The hyperfine ground state of a trapped electron with 112 nuclei

A spin 1/2, S₁, has H = Σ A S₁·I (model values, MHz) with 8 × ³⁵Cl (I = 3/2, A = 50), 8 × ³⁹K (I = 3/2, A = 24), 12 × ¹⁹F (I = 1/2, A = 12), 12 × ²³Na (I = 3/2, A = 8), 12 × ¹⁹F (I = 1/2, A = 6), 12 × ³⁹K (I = 3/2, A = 5), 24 × ³⁹K (I = 3/2, A = 4) and 24 × ³⁵Cl (I = 3/2, A = 1). Bound the lowest energy E₀.

Bounds are rounded outwards (lower ones down, upper ones up), term by term in the sums for δ. Errors come from the printed bounds.

E₀ is at least the sum of the minima of H's parts, and for spins a ≤ b a dot product lies between −a(b+1) and ab. Nucleus by nucleus, E₀ ≥ −8×50×(1/2)×(3/2 + 1) − 8×24×(1/2)×(3/2 + 1) − 12×12×(1/2)×(1/2 + 1) − 12×8×(1/2)×(3/2 + 1) − 12×6×(1/2)×(1/2 + 1) − 12×5×(1/2)×(3/2 + 1) − 24×4×(1/2)×(3/2 + 1) − 24×1×(1/2)×(3/2 + 1) = −1247.

Call the groups' total spins S₂ to S₉. A star of bonds has no sign problem, so by Perron–Frobenius the ground state has each at its largest size, K = 8×3/2 = 12 for S₂, 8×3/2 = 12 for S₃, 12×1/2 = 6 for S₄, 12×3/2 = 18 for S₅, 12×1/2 = 6 for S₆, 12×3/2 = 18 for S₇, 24×3/2 = 36 for S₈ and 24×3/2 = 36 for S₉. Lieb–Mattis gives its total spin, S = |12 + 12 + 6 + 18 + 6 + 18 + 36 + 36 − 1/2| = 287/2. The collinear state gives E₀ ≤ −(1/2)×(50×12 + 24×12 + 12×6 + 8×18 + 6×6 + 5×18 + 4×36 + 1×36) = −705, and group by group E₀ ≥ −50×(1/2)×(12 + 1) − 24×(1/2)×(12 + 1) − 12×(1/2)×(6 + 1) − 8×(1/2)×(18 + 1) − 6×(1/2)×(6 + 1) − 5×(1/2)×(18 + 1) − 4×(1/2)×(36 + 1) − 1×(1/2)×(36 + 1) = −760.

Slice the couplings into nested layers, each with one coupling to a sum of spins S(…):
  26 S₁·S₂ ≥ −26×(1/2)×(12 + 1) = −169
  12 S₁·S(2,3) ≥ −12×(1/2)×(24 + 1) = −150
  4 S₁·S(2,3,4) ≥ −4×(1/2)×(30 + 1) = −62
  2 S₁·S(2,3,4,5) ≥ −2×(1/2)×(48 + 1) = −49
  S₁·S(2…6) ≥ −1×(1/2)×(54 + 1) = −27.5
  S₁·S(2…7) ≥ −1×(1/2)×(72 + 1) = −36.5
  3 S₁·S(2…8) ≥ −3×(1/2)×(108 + 1) = −163.5
  S₁·S(2…9) ≥ −1×(1/2)×(144 + 1) = −72.5
So E₀ ≥ −730.

For spin 1/2 and A > 0 the ground state has every group up and the central spin down, mixed with single flip-flops. Its energy is −ΣAK/2 − δ, where the secular equation reads δ = Σ A²K/(2ΣAK + 2δ − A). Here 2ΣAK = 2820 and A²K = 50²×12 = 30000, 24²×12 = 6912, 12²×6 = 864, 8²×18 = 1152, 6²×6 = 216, 5²×18 = 450, 4²×36 = 576, 1²×36 = 36. The right side falls with δ, so upper and lower bounds alternate, starting from half the largest A:
  δ ≤ 25 gives δ ≥ 30000/2820 + 6912/2846 + 864/2858 + 1152/2862 + 216/2864 + 450/2865 + 576/2866 + 36/2869 ≥ 10.63 + 2.42 + 0.3 + 0.4 + 0.07 + 0.15 + 0.2 + 0.01 = 14.18
  δ ≥ 14.18 gives δ ≤ 30000/2798.36 + 6912/2824.36 + 864/2836.36 + 1152/2840.36 + 216/2842.36 + 450/2843.36 + 576/2844.36 + 36/2847.36 ≤ 10.73 + 2.45 + 0.31 + 0.41 + 0.08 + 0.16 + 0.21 + 0.02 = 14.37
  δ ≤ 14.37 gives δ ≥ 30000/2798.74 + 6912/2824.74 + 864/2836.74 + 1152/2840.74 + 216/2842.74 + 450/2843.74 + 576/2844.74 + 36/2847.74 ≥ 10.719 + 2.446 + 0.304 + 0.405 + 0.075 + 0.158 + 0.202 + 0.012 = 14.321
  δ ≥ 14.321 gives δ ≤ 30000/2798.642 + 6912/2824.642 + 864/2836.642 + 1152/2840.642 + 216/2842.642 + 450/2843.642 + 576/2844.642 + 36/2847.642 ≤ 10.72 + 2.448 + 0.305 + 0.406 + 0.076 + 0.159 + 0.203 + 0.013 = 14.33
So E₀ ≥ −(2820/4 + 14.33) = −719.33, and E₀ ≤ −719.321.

From above, couple spins of sizes a and b to c (a ⊗ b → c), step by step. In a coupled state Sᵢ acts as gᵢS(X) (projection theorem), with g = 1 at first. Joining X to Y adds the energy G times the product S(X)·S(Y), where G = Σ A gᵢgⱼ over the bonds between them:
  Align S(2,3,4) to 30: g = 1/5 for spin 6 and 2/5 for spin 12.
  Align S(5…9) to 114: g = 1/19 for spin 6, 3/19 for spin 18 and 6/19 for spin 36.
  S₁ with S(2,3,4), 1/2 ⊗ 30 → 59/2: product (899.75 − 0.75 − 930)/2 = −15.5, G = 50×(2/5) + 24×(2/5) + 12×(1/5) = 32, energy −496; g scales by (0.75 − 15.5)/899.75 = −1/61 and 62/61.
  S(1,2,3,4) with S(5…9), 59/2 ⊗ 114 → 287/2: product (20735.75 − 899.75 − 13110)/2 = 3363, G = 8×(−1/61)×(3/19) + 6×(−1/61)×(1/19) + 5×(−1/61)×(3/19) + 4×(−1/61)×(6/19) + 1×(−1/61)×(6/19) = −75/1159, energy −13275/61.
So E₀ ≤ −496 − 13275/61 = −43531/61, with S = 287/2.

Diagonalizing 9 states certifies −719.3260 ≤ E₀ ≤ −719.3259 MHz. Measured from the upper end, and relative to the 14.3259 that it gains below the collinear state, the errors are 3683% for nuclei, 284% for groups, 75% for layers, 0.029% for δ's lower bound on E₀ and 40% for the coupled state. At total Sᶻ = 287/2, ⟨Sᶻ⟩ ≈ −0.490 for S₁, 11.992 for S₂, 11.998 for S₃, 6.000 for S₄, 18.000 for S₅, 6.000 for S₆, 18.000 for S₇, 36.000 for S₈ and 36.000 for S₉.